Building Bazley's bound for ¹Σ⁺, ³Σ⁺ and ³Π in CHeH⁷⁺ (line, R = 0.5 bohr)

Two electrons move in the continuum around fixed nuclei: C, He and H lie on a line in that order, with spacing R, where R = 0.5. In atomic units Ĥ = h₁ + h₂ + 1/r₁₂, with h = −∇²/2 − 6/r_C − 2/r_He − 1/r_H. Energies omit the nuclear repulsion, 2/0.5 + 12/0.5 + 6/1 = 34. The point group is C∞v, of whose rotations about the z axis only multiples of 45° are used to sort the states. In each of the sectors ¹Σ⁺ (totally symmetric), ³Σ⁺ and ³Π (transforming like x), the levels are E₀ ≤ E₁ ≤ …, with each multiplet counted once. Which configurations carry the lower bound on E₀?

Bounds are rounded outwards (lower ones down, upper ones up). Gaps and percentages come from the printed numbers.

The states of h below −3.3 are counted by the eigenvalues above 1 of its Birman–Schwinger kernel. Expanding that in 1518 Sturmians, with a bound on the rest, shows that eigenvalue number 15 is at most 0.926, so there are only 14: 6×σ + 3×π + δ. Gaussian orbitals |i⟩ approximate those, and 6×σ + 3×π + δ more, marked °, allow for correlation. Bounds on their residuals prove h ≥ Σ eᵢ|i⟩⟨i| − 3.3(1 − P), where P projects on all 28. These are the main ones used below, with their radius about the centre of charge, their mean inverse distance from each kind of centre (which shows where they sit) and their e:

orbital | √⟨r²⟩ | ⟨1/r_C⟩ | ⟨1/r_He⟩ | ⟨1/r_H⟩ | e
1σ | 0.346 | 5.95 | 2.14 | 1.04 | −23.123
2σ | 0.603 | 2.02 | 3.03 | 1.91 | −11.020
1π | 0.759 | 1.73 | 1.50 | 1.00 | −8.126
3σ | 1.00 | 1.65 | 1.10 | 0.77 | −7.202
4σ | 1.2 | 1.17 | 1.29 | 1.70 | −5.247
5σ | 1.4 | 0.96 | 1.11 | 0.86 | −4.609
2π | 1.3 | 0.99 | 1.02 | 0.99 | −4.538
3π | 1.7 | 0.84 | 0.77 | 0.61 | −3.891
6σ | 2.0 | 0.79 | 0.62 | 0.49 | −3.540
7σ° | 1.3 | 1.22 | 1.63 | 1.69 | −2.365
4π° | 1.4 | 1.41 | 0.97 | 0.73 | −1.632
8σ° | 1.4 | 1.39 | 1.76 | 1.09 | −1.595
5π° | 1.0 | 1.63 | 2.07 | 1.20 | −0.970
9σ° | 1.3 | 1.38 | 2.59 | 1.28 | −0.824
6π° | 0.58 | 3.87 | 1.89 | 1.07 | 6.801
11σ° | 0.52 | 4.24 | 3.07 | 1.36 | 9.664
12σ° | 0.53 | 9.13 | 1.91 | 1.02 | 14.281

Without repulsion a configuration has its bare energy, the sum of its e. A state with an electron outside P is only known to lie above −23.123 − 3.3 = −26.423, a ceiling on every bound from these orbitals. Bazley's projection restores part of the repulsion: by Cauchy–Schwarz, 1/r₁₂ is at least the operator that is (Q r₁₂ Q)⁻¹ on a set Q of configurations and 0 elsewhere, so that replacement lowers every level. A bound is set either by an eigenvalue of the matrix inside Q or by something left outside. Q starts from the lowest configuration. Each later step adds the lowest one outside if that holds the bound down, and otherwise the one that gains most at that step. The first few give a certificate: with their bare energies D on a diagonal and a rounded matrix M ≥ Q r₁₂ Q, completing squares in D + M⁻¹ − x leaves as many negative ones as there are eigenvalues below x. That is done with the exact M⁻¹ and shown rounded, without terms under 0.0005, and rounding M and x can leave it a little below the table's row for the same configurations. The conclusions use each table's last row, and not these short certificates.

¹Σ⁺ has 12·13/2 (σ⊗σ) + 6·7/2 (π⊗π) + 2·3/2 (δ⊗δ) = 102 configurations. From above, 128 correlated Gaussians give −42.6731, which leaves 3.5729 to recover from bare (1σ)².

added to Q | its bare energy | bound set by | E₀ ≥ | recovered
(1σ)² | −23.123 − 23.123 = −46.246 | Q's matrix | −43.517 | 76.4%
1σ 3σ | −23.123 − 7.202 = −30.325 | Q's matrix | −43.453 | 78.2%
1σ 12σ° | −23.123 + 14.281 = −8.842 | Q's matrix | −43.388 | 80.0%
1σ 2σ | −23.123 − 11.020 = −34.143 | Q's matrix | −43.335 | 81.5%
1σ 8σ° | −23.123 − 1.595 = −24.718 | Q's matrix | −43.302 | 82.4%
1σ 6σ | −23.123 − 3.540 = −26.663 | Q's matrix | −43.264 | 83.5%
1σ 9σ° | −23.123 − 0.824 = −23.947 | Q's matrix | −43.232 | 84.4%
all 102 |  | Q's matrix | −42.922 | 93.0%

For the first three, with x = −43.404:

rows of M | rows of M⁻¹, to four decimals | diagonal of D + M⁻¹ − x
0.368  −0.090  −0.054 | 2.8545  0.3177  0.4050 | 0.0125
−0.090  0.889  −0.063 | 0.3177  1.1720  0.2116 | 14.2510
−0.054  −0.063  0.430 | 0.4050  0.2116  2.4074 | 36.9694

The quadratic form is about 36.969(v₃ + 0.011v₁ + 0.006v₂)² + 14.250(v₂ + 0.022v₁)² + 0.0011v₁². Outside Q nothing is below 1σ 2σ at −34.143, so E₀ ≥ −43.404, against the table's −43.388.

³Σ⁺ has 12·11/2 (σ⊗σ) + 6·5/2 (π⊗π) + 2·1/2 (δ⊗δ) = 82 configurations. From above, 256 correlated Gaussians give −32.5991, which leaves 1.5439 to recover from bare 1σ 2σ.

added to Q | its bare energy | bound set by | E₀ ≥ | recovered
1σ 2σ | −23.123 − 11.020 = −34.143 | Q's matrix | −32.793 | 87.4%
1σ 4σ | −23.123 − 5.247 = −28.370 | Q's matrix | −32.760 | 89.6%
1σ 7σ° | −23.123 − 2.365 = −25.488 | Q's matrix | −32.739 | 90.9%
2σ 3σ | −11.020 − 7.202 = −18.222 | Q's matrix | −32.726 | 91.8%
2σ 11σ° | −11.020 + 9.664 = −1.356 | Q's matrix | −32.718 | 92.3%
1σ 5σ | −23.123 − 4.609 = −27.732 | Q's matrix | −32.710 | 92.8%
1σ 11σ° | −23.123 + 9.664 = −13.459 | Q's matrix | −32.701 | 93.4%
all 82 |  | Q's matrix | −32.618 | 98.8%

For the first three, with x = −32.741:

rows of M | rows of M⁻¹, to four decimals | diagonal of D + M⁻¹ − x
0.741  −0.161  −0.075 | 1.4155  0.2320  0.1537 | 0.0135
−0.161  1.234  −0.380 | 0.2320  0.9311  0.2937 | 5.3021
−0.075  −0.380  1.264 | 0.1537  0.2937  0.8886 | 8.1416

The quadratic form is about 8.142(v₃ + 0.019v₁ + 0.036v₂)² + 5.291(v₂ + 0.043v₁)² + 0.0009v₁². Outside Q nothing is below 1σ 3σ at −30.325, so E₀ ≥ −32.741, against the table's −32.739.

³Π has 12·6 (σ⊗π) + 6·2 (π⊗δ) = 84 configurations. From above, 256 correlated Gaussians give −29.7660, which leaves 1.4830 to recover from bare 1σ 1π.

added to Q | its bare energy | bound set by | E₀ ≥ | recovered
1σ 1π | −23.123 − 8.126 = −31.249 | Q's matrix | −29.963 | 86.7%
1σ 3π | −23.123 − 3.891 = −27.014 | Q's matrix | −29.928 | 89.1%
1σ 4π° | −23.123 − 1.632 = −24.755 | Q's matrix | −29.898 | 91.1%
1σ 6π° | −23.123 + 6.801 = −16.322 | Q's matrix | −29.883 | 92.1%
1σ 2π | −23.123 − 4.538 = −27.661 | Q's matrix | −29.868 | 93.1%
1π 3σ | −8.126 − 7.202 = −15.328 | Q's matrix | −29.857 | 93.9%
1σ 5π° | −23.123 − 0.970 = −24.093 | Q's matrix | −29.854 | 94.1%
all 84 |  | Q's matrix | −29.786 | 98.7%

For the first three, with x = −29.9:

rows of M | rows of M⁻¹, to four decimals | diagonal of D + M⁻¹ − x
0.778  −0.199  −0.111 | 1.3682  0.2165  0.1925 | 0.0192
−0.199  1.607  −0.393 | 0.2165  0.7092  0.2459 | 3.5952
−0.111  −0.393  1.231 | 0.1925  0.2459  0.9082 | 6.0532

The quadratic form is about 6.053(v₃ + 0.032v₁ + 0.041v₂)² + 3.585(v₂ + 0.058v₁)² + 0.0009v₁². Outside Q nothing is below 1σ 2π at −27.661, so E₀ ≥ −29.9, against the table's −29.898.

Taking out of the full Q every configuration with an orbital of one symmetry lowers the bounds by:

orbitals | ¹Σ⁺ | ³Σ⁺ | ³Π
σ | 3.324 (to bare (1σ)²) | 1.525 (to bare 1σ 2σ) | 1.463 (to bare 1σ 1π)
π | 0.102 | 0.015 | 1.463 (to bare 1σ 1π)
δ | 0.002 | under 0.001 | 0.016

The full bounds took 20 s. In the vector that attains each (uncertified), the slack comes from the projected repulsion and from replacing h by e. Those two parts reach from the unrounded bound up to that vector's own true energy, and so need not add up to the gap to the Gaussians' upper bound. That gap is also given relative to the ionization energy (the ion's ground energy, from a separate trial function, less this level's upper bound: −23.121 + 42.673 = 19.552 for ¹Σ⁺, −23.121 + 32.599 = 9.478 for ³Σ⁺, −23.121 + 29.766 = 6.645 for ³Π).

sector | leading weights | true − projected repulsion | ⟨h₁ + h₂⟩ − bare | gap
¹Σ⁺ | (1σ)² 0.995, 1σ 2σ 0.0019, 1σ 3σ 0.0013 | 3.4851 − 3.2305 = 0.2546 | 0.0093 | 0.2489 (1.3%)
³Σ⁺ | 1σ 2σ 0.994, 1σ 4σ 0.0024, 1σ 3σ 0.00099 | 1.5040 − 1.4897 = 0.0143 | 0.0071 | 0.0189 (0.20%)
³Π | 1σ 1π 0.990, 1σ 3π 0.0054, 1σ 2π 0.0020 | 1.4293 − 1.4130 = 0.0163 | 0.0059 | 0.0200 (0.30%)